Exactly solvable pieces for the mixed-spin (1/2, 2) Heisenberg model on a 1/4-depleted square lattice, J = (1/2, 1, −1/3, 1/3)

Spins 1/2 (A, C and D sites) and 2 (B sites) sit on an infinite square lattice with 1/4 of its sites removed. Its 2D cell has six sites (A, B1, B2, C, D1, D2), and C(1,0) is C shifted by (1,0) cells. Each cell's eight bonds form four symmetry classes:
class 1, J₁ = 1/2: A–C, A–C(1,0) (making chains)
class 2, J₂ = 1: B1–B2, B1–B2(−1,0) (making chains)
class 3, J₃ = −1/3: B1–D1, B2–D2(0,−1) (making dimers)
class 4, J₄ = 1/3: A–D1, A–D2 (making three-site paths)
H = Σ J Sᵢ·Sⱼ counts each bond once, with ħ = 1. Bound the ground-state energy per site, e.

Decimal bounds are rounded outwards (lower ones down, upper ones up). Gaps and percentages come from the printed numbers.

Let cₖ be the mean of ⟨S·S⟩ over class k. The classes have 1/3, 1/3, 1/3 and 1/3 bonds per site, so e = (1/6)c₁ + (1/3)c₂ − (1/9)c₃ + (1/9)c₄. An operator inequality on a small piece, averaged over its symmetry copies, constrains c₁, c₂, c₃ and c₄ in any state. Minimizing e under such constraints gives a lower bound. A piece's sites are numbered as listed, and a sum of spins shares its letter with its quantum number.

Single bonds allow −3/4 ≤ c₁, c₄ ≤ 1/4 for spins 1/2 and 1/2, −6 ≤ c₂ ≤ 4 for spins 2 and 2 and −3/2 ≤ c₃ ≤ 1 for spins 1/2 and 2, so e ≥ −167/72, with the optimum c = (−3/4, −6, 1, −3/4).

Stars.
(a) On the two-arm star {B1, B2, B2(−1,0)}, K = S₂+S₃ and T = S₁+K give S₁·K = (1/2)T(T+1) − (1/2)K(K+1) − 3, with minimum −10 at (K, T) = (4, 2) (next −8 at (3, 1), then −7 at (4, 3)). Its two bonds of class 2 give 2c₂ ≥ −10, which the last optimum's −12 violates.
(b) On the three-arm star {A, C, D1, C(1,0)}, K = S₂+S₃+S₄ and T = S₁+K give S₁·K = (1/2)T(T+1) − (1/2)K(K+1) − 3/8, with minimum −5/4 at (K, T) = (3/2, 1) (next −3/4 at (1/2, 0), then 1/4 at (1/2, 1)). Its bonds 1–2, 1–4 (class 1) and 1–3 (class 4) give 2c₁ + c₄ ≥ −5/4, which the last optimum's −9/4 violates.
(c) On the four-arm star {A, C, D1, D2, C(1,0)}, K = S₂+S₃+S₄+S₅ and T = S₁+K give S₁·K = (1/2)T(T+1) − (1/2)K(K+1) − 3/8, with minimum −3/2 at (K, T) = (2, 3/2) (next −1 at (1, 1/2), then 0 at (0, 1/2)). Its bonds 1–2, 1–5 (class 1) and 1–3, 1–4 (class 4) give 2c₁ + 2c₄ ≥ −3/2, which the last optimum's −3 violates.
By c₃ ≤ 1, (a), (b) and (c), e = (1/9)(−c₃) + (1/6)(2c₂) + (1/18)(2c₁ + c₄) + (1/36)(2c₁ + 2c₄) ≥ −1/9 − 5/3 − 5/72 − 1/24 = −17/9, now at c = (−1/2, −5, 1, −1/4).

Trial states give upper bounds.
Put B1, C, D1 and D2 down and A and B2 up, reversing with each step along the second axis. Then 2 of 2, 2 of 2, 0 of 2 and 2 of 2 bonds are antiparallel, so c = (−1/4, −4, 1, −1/4) and e ≤ −109/72 < −1.5138.
On each antiparallel bond, with i up and j down, now apply exp(−2iθ SˣᵢSʸⱼ), and write s = sin θ, u = cos θ. These gates commute, and a partner of spin S shortens a site's mean spin by u^(2S). Summing 2S over a site's partners gives m = 4 (A), 8 (B1, B2), 2 (C) and 1 (D1, D2). With g = uᵐ⁻¹, a gated bond's ⟨S·S⟩ is multiplied by gᵢgⱼ + s(gᵢ + gⱼ), and any other's by u^(2S) for each partner that its ends don't share:
  c₁ = −(1/4)u⁴ − (1/4)su − (1/4)su³
  c₂ = −4u¹⁴ − 8su⁷
  c₃ = u⁹
  c₄ = −(1/4)u³ − (1/4)s − (1/4)su³
At s = 0.13, c ≈ (−0.3055, −4.5299, 0.9262, −0.3079) and e ≤ −1.6980.

Each row keeps the pieces above it, except in the last column. Gaps run from the exact fractions above to the −1.6980 of the gated state, relative to its magnitude.
pieces added | inequalities kept for these pieces (the strongest for each left side) | e ≥ | gap | e ≥ from these and single bonds
single bonds | 8 | −2.3195 | 37% | −2.3195
stars | 9 | −1.8889 | 11% | −1.8889
Of the inequalities kept in all rows together, six aren't printed above, as no bound in the table needs them.

So −1.8889 ≤ e ≤ −1.6980. The gated state leaves slack 0.0738 in c₃ ≤ 1, 0.9402 in (a), 0.3311 in (b) and 0.2732 in (c). Multiplied by 1/9, 1/6, 1/18 and 1/36, that is 4%, 82%, 10% and 4% of the gap of 0.1909. With e ≤ −1.6980, the inequalities above force −5.000 ≤ c₂ ≤ −4.427; c₃ ≥ −0.718. Separable pairs have c₂ ≥ −4, so there are entangled bonds in class 2.

Varying J₁ alone also uses:
  2c₁ ≥ −1, from equal weights on the two-arm star {A, C, C(1,0)}
  2c₄ ≥ −1, from equal weights on the two-arm star {A, D1, D2}
The bound is then a broken line:
J₁ | optimal c | e ≥
0 to 1/3 | (−1/4, −5, 1, −1/2) | −11/6 − (1/12)J₁
1/3 to 2 | (−1/2, −5, 1, −1/4) | −65/36 − (1/6)J₁